Do 4dσ and 4fπ cross in OLi¹⁰⁺?

An electron in ℝ³ has H = −½Δ − 8/r_A − 3/r_B in atomic units, with A and B fixed R apart. In ξ = (r_A+r_B)/R and η = (r_B−r_A)/R, the level 4dσ has axial angular momentum m = 0, one node in ξ and 2 nodes in η, and 4fπ has m = 1, no node in ξ and 2 nodes in η (the names are those of the united atom). Are their energies E(R) ever equal?

Bounds are rounded outwards (lower ones down, upper ones up). The column "apart by at least" and the percentage come from the printed bounds.

4dσ starts from charge 11's 4d as −121/32 − (121/140)R². 2sσ, 3pσ and 4dσ never cross, so at large R they end at −8 (n = 2 on A), −32/9 (n = 3 on A) and −2 (n = 4 on A), 4dσ with parabolic numbers n₁ = 1, n₂ = 2. There it is about −2 − 3/R − 9/(4R²).
4fπ starts from charge 11's 4f as −121/32 − 0.2161R². 2pπ, 3dπ and 4fπ never cross, so at large R they end at −8 (n = 2 on A), −32/9 (n = 3 on A) and −2 (n = 4 on A), 4fπ with parabolic numbers n₁ = 0, n₂ = 2. There it is about −2 − 3/R − 9/(2R²).
These series put 4dσ lower at small R and 4fπ lower at large R.

With E = −2p²/R², 2r_Ar_B(H−E) is the sum of X = −∂(ξ²−1)∂ + m²/(ξ²−1) + p²(ξ²−1) − 11Rξ on ξ > 1 and Y = −∂(1−η²)∂ + m²/(1−η²) + p²(1−η²) − 5Rη on |η| < 1. 4dσ pairs X's second eigenvalue α with Y's third β, and 4fπ the lowest with the third. As α + β grows with p and vanishes at the level, a level is above a trial energy exactly when its α + β > 0 there. On Laguerre and Legendre series, X and Y are diagonal plus a sum of squares. Dropping the squares beyond a cut gives exact floors under α and β, and zeroing the coefficients beyond it gives ceilings.
At R = 1.5 and p = 2.17, 4dσ has α ≤ −9.8 and β ≤ 9.6, so α + β ≤ −0.2; 4fπ has α ≥ −14.8 and β ≥ 15.0, so α + β ≥ 0.2. So 4dσ < −2(2.17/1.5)² < 4fπ.
At R = 2 and p = 2.83, 4dσ has α ≥ −11.9 and β ≥ 12.1, so α + β ≥ 0.2; 4fπ has α ≤ −17.5 and β ≤ 17.3, so α + β ≤ −0.2. So 4fπ < −2(2.83/2)² < 4dσ.
Hence they cross between 1.5 and 2. At 2, cuts at N Laguerre and L Legendre terms give:
N | L | 4fπ | 4dσ | apart by at least | time
3 | 4 | [−4.53, −3.91] | [−4.53, −3.81] | overlap | 10 ms
3 | 6 | [−4.118, −4.065] | [−3.986, −3.926] | 0.079 | 10 ms
4 | 8 | [−4.070, −4.068] | [−3.938, −3.936] | 0.13 | 10 ms

Bisecting [1.5, 2], with cuts that enclose each level to 1/30 of their difference before rounding:
R | 4dσ | 4fπ | lower | N, L (each the larger of the two levels')
1.8 | [−4.078, −4.077] | [−4.096, −4.094] | 4fπ | 4, 8
1.6 | [−4.22, −4.21] | [−4.10, −4.09] | 4dσ | 4, 7
1.7 | [−4.147, −4.146] | [−4.101, −4.099] | 4dσ | 4, 8
1.75 | [−4.113, −4.112] | [−4.098, −4.097] | 4dσ | 4, 8
1.78 | [−4.0913, −4.0911] | [−4.0963, −4.0962] | 4fπ | 4, 9
1.76 | [−4.1053, −4.1051] | [−4.0975, −4.0973] | 4dσ | 4, 8
1.77 | [−4.0982, −4.0981] | [−4.0969, −4.0968] | 4dσ | 4, 9
1.775 | [−4.0947, −4.0946] | [−4.0966, −4.0965] | 4fπ | 4, 9
A crossing lies in [1.77, 1.775], a range of 0.28%. The product RE falls as R grows, by the virial theorem, so the energy there is between 1.775×(−4.0947)/1.77 ≥ −4.107 and 1.77×(−4.0981)/1.775 ≤ −4.086, using long cuts for 4dσ's floor at 1.775 and its ceiling at 1.77.

There, uncertified, 4dσ has kinetic energy 2.86, ⟨ξ⟩ = 1.66 and ⟨η⟩ = −0.45 in its eigenfunctions of X and Y, and 4fπ has 3.99, 1.63 and −0.17, so the slopes differ by 1.13/1.77 ≈ 0.64.

Since RE falls, on a stretch [x, y] the difference 4dσ − 4fπ is at least (y × 4dσ's floor at y − x × 4fπ's ceiling at x)/y:
on [3.3, 4], (3.3×3.55 − 4×2.9)/4 ≥ 0.0287;
on [2.78, 3.3], (2.78×3.8 − 3.3×3.17)/3.3 ≥ 0.0312;
on [2.46, 2.78], (2.46×3.93 − 2.78×3.44)/2.78 ≥ 0.0376;
on [2.26, 2.46], (2.26×4 − 2.46×3.63)/2.46 ≥ 0.0447;
on [2.13, 2.26], (2.13×4.04 − 2.26×3.76)/2.26 ≥ 0.0476;
on [2.036, 2.13], (2.036×4.06 − 2.13×3.85)/2.13 ≥ 0.0308;
on [2, 2.036], (2×4.06 − 2.036×3.92)/2.036 ≥ 0.0682.
That excludes a crossing from 2 to 4.